The two lowest ⁵D levels of Fe²²⁺, by Lehmann's method

Fe²²⁺ has four electrons around a clamped point nucleus of charge Z = 26. In the continuum, H = Σᵢ(pᵢ²/2 − 26/rᵢ) + Σᵢ<ⱼ 1/rᵢⱼ hartree. The sector ⁵D has spin 2, L = 2 and even parity, with multiplets at E₁ ≤ E₂ ≤ …. Enclose E₁ and E₂.

Bounds and ranges are rounded outwards (lower ends down, upper ends up), with c and η rounded up. Gaps and the last table's ranges come from the printed numbers.

For a large nuclear charge Z, first-order perturbation theory gives:
order as Z → ∞ | configuration | energy | at Z = 26
1 | 99.0% 1s2s2p3p and 1.0% 1s2p²3d | −(29/36)Z² + 0.8215Z | −523.20
2 | 99.0% 1s2p²3d and 1.0% 1s2s2p3p | −(29/36)Z² + 0.9269Z | −520.46
3 | 99.7% 1s2s2p4p, 0.3% 1s2p²4d and traces of others | −(25/32)Z² + 0.7115Z | −509.63

Lehmann's method needs a proved count of the ⁵D levels below some ρ. Bazley's inequality 1/r₁₂ ≥ P(P r₁₂ P)⁻¹P gives solvable Hamiltonians below H, where P projects on pairs from a set of hydrogenic and compact Slater-type orbitals. All omitted orbitals of each l are lowered to the first of them (marked ≥) and feel no repulsion, so the lowest state that uses one is infinitely degenerate, and caps every bound.
orbitals | states | cap (core + omitted orbitals) | E₁ ≥ | E₂ ≥ | E₃ ≥
no repulsion | – | – | −544.556 | −544.556 | −528.125
1s–2s, 2p–4p, 3d–4d, 4f | 326 | ⁴P° + ≥5p at −508.184 | −526.019 | −523.334 | −512.232
1s–2s, 2p–4p, 3d–4d, 4f + 5 compact | 1883 | ⁴P° + ≥5p at −506.699 | −523.996 | −521.662 | −510.439
1s–3s, 2p–5p, 3d–4d, 4f + 9 compact | 8840 | ⁴P° + ≥5f at −506.622 | −523.833 | −521.387 | −510.190
1s–3s, 2p–5p, 3d–4d, 4f + 25 compact | 130384 | ⁴P° + ≥5f at −506.576 | −523.750 | −521.205 | −510.090

From above, 500 Gaussians exp(−Σ aᵢⱼ rᵢ·rⱼ) times (uₓ + iu_y)(vₓ + iv_y), with u and v linear in the rᵢ, projected on ⁵D, give E₁ ≤ −523.7202 and E₂ ≤ −521.150. E₁ and E₂ are at least 2.5 apart; E₂ and E₃ are at least 11 apart. So exactly two levels lie below ρ = −510.090.

If (H − x)(H − ρ)/(H + c) is negative on a j-dimensional trial space, with H + c > 0, at least j levels lie between x and ρ. For normalized Ritz vectors ψᵢ with values Uᵢ, the inverse is needed only on Rᵢ = (H − Uᵢ)ψᵢ, and only from above (Goerisch). Split H into kinetic and potential energy, T + V. In this sector H ≥ −523.75, so a dilation gives 0.86T + V ≥ −523.75/0.86. Hence H + c ≥ 0.14(T + 40) for c = 615 ≥ 0.14 × 40 + 523.75/0.86. Heat kernels then give a matrix η ≥ ⟨Rᵢ,(T + 40)⁻¹Rⱼ⟩. As (ρ + c)/0.14 ≤ 750, level i loses about 750ηᵢᵢ/(ρ − Uᵢ) while that is well below the spacings. Otherwise a higher vector's loss can drag down the levels beneath it. The proved bounds solve the whole 2×2 problem, in ball arithmetic.
15 Gaussians (2.4 s): U = −523.047, −509.054. The last isn't below ρ, so this count gives no lower bound.
50 Gaussians (10 s):
  U₁ = −523.490, ‖R₁‖² = 32200, η₁₁ = 0.171, proved E₁ ≥ −547.4
  U₂ = −520.423, ‖R₂‖² = 35900, η₂₂ = 0.518, proved E₂ ≥ −532.1
180 Gaussians (110 s):
  U₁ = −523.708, ‖R₁‖² = 5620, loss ≈ 750 × 0.0118/13.6 = 0.65, proved E₁ ≥ −524.399
  U₂ = −521.108, ‖R₂‖² = 8860, loss ≈ 750 × 0.0419/11.0 = 2.9, proved E₂ ≥ −523.83
500 Gaussians (860 s):
  U₁ = −523.7202, ‖R₁‖² = 3030, loss ≈ 750 × 0.00128/13.6 = 0.071, proved E₁ ≥ −523.7906
  U₂ = −521.150, ‖R₂‖² = 3640, loss ≈ 750 × 0.00506/11.1 = 0.34, proved E₂ ≥ −521.492

Lower bounds with 500 Gaussians, and gaps relative to binding energies of about 30.7 and 28.1:
method | E₁ | E₂
comparison Hamiltonian | −523.750 (0.097%) | −521.205 (0.20%)
Lehmann without the weight 1/(H + c) | −851 (1100%) | −746 (800%)
one vector, ρ = the next comparison level | −524.043 (1.1%) | −521.492 (1.2%)
one vector, ρ = the bound just proved for the level above | −524.081 (1.2%) | −521.492 (1.2%)
both vectors together | −523.7906 (0.23%) | −521.492 (1.2%)
For E₁, moving ρ from −521.205 to −510.090 by including the higher vector narrows the gap by a factor of 4.6.

The ⁵D continuum starts at the lowest ⁴P° level of Fe²³⁺, which a separate calculation puts in [−493.036, −493.034]. The best enclosures follow, with each binding energy also written as 264.5/ν². The last two columns are the trial states', and uncertified.
i | Eᵢ | Eᵢ − E₁ | binding | ν | ⟨Σrᵢ⟩ | repulsion
1 | [−523.750, −523.7202] | 0 | [30.684, 30.716] | [2.9344, 2.9361] | 1.02 | 20.31
2 | [−521.205, −521.150] | [2.515, 2.600] | [28.114, 28.171] | [3.0641, 3.0673] | 0.909 | 22.69